Positive operators on two qubits: is (A + B)² ≥ A²?

X, Y, Z are Pauli matrices, and a string is a product of them. Show that A and B are nonnegative, and decide whether (A + B)² ≥ A², as it would be for numbers.
  (a) A = 5 − 2X₂ + 2Z₁Z₂ + Y₁Y₂; B = 2 − X₁ − X₁X₂
  (b) A = 9 − 2X₂ − 4Z₁Z₂ + 4Y₁Y₂; B = 5 − 3X₁ − 2X₁X₂
  (c) A = 6 + 4X₂ − 3Z₁Z₂ − Y₁Y₂; B = 7 − 4X₁ − 3X₁X₂
  (d) A = 5 − X₂ + Z₁Z₂ + 2Y₁Y₂; B = 4 − X₁ + 3X₁X₂

Bounds are rounded outwards (lower ones down, upper ones up).

(a) A sum Σ aP of mutually anticommuting strings squares to Σ a², so it is at least −√(Σ a²). Splitting the terms into such groups,
  −2X₂ + 2Z₁Z₂ ≥ −√(4 + 4) = −2√2
  Y₁Y₂ ≥ −1
and A ≥ 4 − 2√2 ≥ 1.17. Likewise
  −X₁ − X₁X₂ ≥ −2 (term by term)
and B ≥ 0. If A and B commuted, that would settle it. But AB − BA = −4iY₁Z₂ + 2iZ₁Y₂.

Anticommuting pairs drop out of the symmetric product: AB + BA = 20 − 6X₁X₂ − 6X₁ − 8X₂ + 8Y₁Y₂ + 10Z₁Z₂, and B² = 6 + 2X₂ − 4X₁ − 4X₁X₂. The question is whether M = (A + B)² − A² = AB + BA + B² = 26 + 2H is nonnegative, where H = −5X₁X₂ − 5X₁ − 3X₂ + 4Y₁Y₂ + 5Z₁Z₂.

Take the state (unnormalized, with Z = 1 on ↑):
  6|↑↑⟩ + 7|↑↓⟩ + 7|↓↑⟩ + 6|↓↓⟩ on sites 1 and 2, with ⟨X₁⟩ = ⟨X₂⟩ = 84/85, ⟨X₁X₂⟩ = 1, ⟨Y₁Y₂⟩ = 13/85, ⟨Z₁Z₂⟩ = −13/85
This gives ⟨H⟩ = −5 − 5·(84/85) − 3·(84/85) + 4·(13/85) + 5·(−13/85) = −222/17 ≤ −13.0588. Then ⟨M⟩ = 26 + 2·(−222/17) = −2/17 ≤ −0.1176, so the inequality is false. M's least eigenvalue (uncertified) is about −0.125.

(b) Grouping the terms,
  −2X₂ − 4Z₁Z₂ ≥ −√(4 + 16) = −2√5
  4Y₁Y₂ ≥ −4
and A ≥ 5 − 2√5 ≥ 0.52. Likewise
  −3X₁ − 2X₁X₂ ≥ −5 (term by term)
and B ≥ 0. But AB − BA = 24iY₁Z₂ + 24iZ₁Y₂.

Now AB + BA = 90 − 24X₁X₂ − 46X₁ − 20X₂ + 24Y₁Y₂ − 24Z₁Z₂, and B² = 38 + 12X₂ − 30X₁ − 20X₁X₂. The question is whether M = AB + BA + B² = 128 + 4H is nonnegative, where H = −11X₁X₂ − 19X₁ − 2X₂ + 6Y₁Y₂ − 6Z₁Z₂.

Take the state:
  5|↑↑⟩ + 3|↑↓⟩ + 3|↓↑⟩ + 5|↓↓⟩ on sites 1 and 2, with ⟨X₁⟩ = ⟨X₂⟩ = 15/17, ⟨X₁X₂⟩ = 1, ⟨Y₁Y₂⟩ = −8/17, ⟨Z₁Z₂⟩ = 8/17
This gives ⟨H⟩ = −11 − 19·(15/17) − 2·(15/17) + 6·(−8/17) − 6·(8/17) = −598/17 ≤ −35.1764. Then ⟨M⟩ = 128 + 4·(−598/17) = −216/17 ≤ −12.7058, so the inequality is false. M's least eigenvalue is about −12.747.

(c) Grouping the terms,
  4X₂ − 3Z₁Z₂ ≥ −√(16 + 9) = −5
  −Y₁Y₂ ≥ −1
and A ≥ 0. Likewise
  −4X₁ − 3X₁X₂ ≥ −7 (term by term)
and B ≥ 0. But AB − BA = 24iY₁Z₂ − 8iZ₁Y₂.

Now AB + BA = 84 − 68X₁X₂ − 72X₁ + 56X₂ − 32Y₁Y₂ − 48Z₁Z₂, and B² = 74 + 24X₂ − 56X₁ − 42X₁X₂. The question is whether M = AB + BA + B² = 158 + 2H is nonnegative, where H = −55X₁X₂ − 64X₁ + 40X₂ − 16Y₁Y₂ − 24Z₁Z₂.

Take the state:
  3|↑↑⟩ + 2|↑↓⟩ + 2|↓↑⟩ + 3|↓↓⟩ on sites 1 and 2, with ⟨X₁⟩ = ⟨X₂⟩ = 12/13, ⟨X₁X₂⟩ = 1, ⟨Y₁Y₂⟩ = −5/13, ⟨Z₁Z₂⟩ = 5/13
This gives ⟨H⟩ = −55 − 64·(12/13) + 40·(12/13) − 16·(−5/13) − 24·(5/13) = −1043/13 ≤ −80.2307. Then ⟨M⟩ = 158 + 2·(−1043/13) = −32/13 ≤ −2.4615, so the inequality is false. M's least eigenvalue is about −2.596.

(d) Grouping the terms,
  −X₂ + 2Y₁Y₂ ≥ −√(1 + 4) = −√5
  Z₁Z₂ ≥ −1
and A ≥ 4 − √5 ≥ 1.76. Likewise
  −X₁ + 3X₁X₂ ≥ −4 (term by term)
and B ≥ 0. But AB − BA = −2iY₁Z₂ + 4iZ₁Y₂.

Now AB + BA = 40 + 32X₁X₂ − 16X₁ − 8X₂ + 10Y₁Y₂ − 4Z₁Z₂, and B² = 26 − 6X₂ − 8X₁ + 24X₁X₂. The question is whether M = AB + BA + B² = 66 + 2H is nonnegative, where H = 28X₁X₂ − 12X₁ − 7X₂ + 5Y₁Y₂ − 2Z₁Z₂.

Take the state:
  |↑↑⟩ − 2|↑↓⟩ + 2|↓↑⟩ − |↓↓⟩ on sites 1 and 2, with ⟨X₁⟩ = 4/5, ⟨X₂⟩ = −4/5, ⟨X₁X₂⟩ = −1, ⟨Y₁Y₂⟩ = ⟨Z₁Z₂⟩ = −3/5
This gives ⟨H⟩ = 28·(−1) − 12·(4/5) − 7·(−4/5) + 5·(−3/5) − 2·(−3/5) = −169/5 = −33.8. Then ⟨M⟩ = 66 + 2·(−33.8) = −1.6, so the inequality is false. M's least eigenvalue is about −1.662.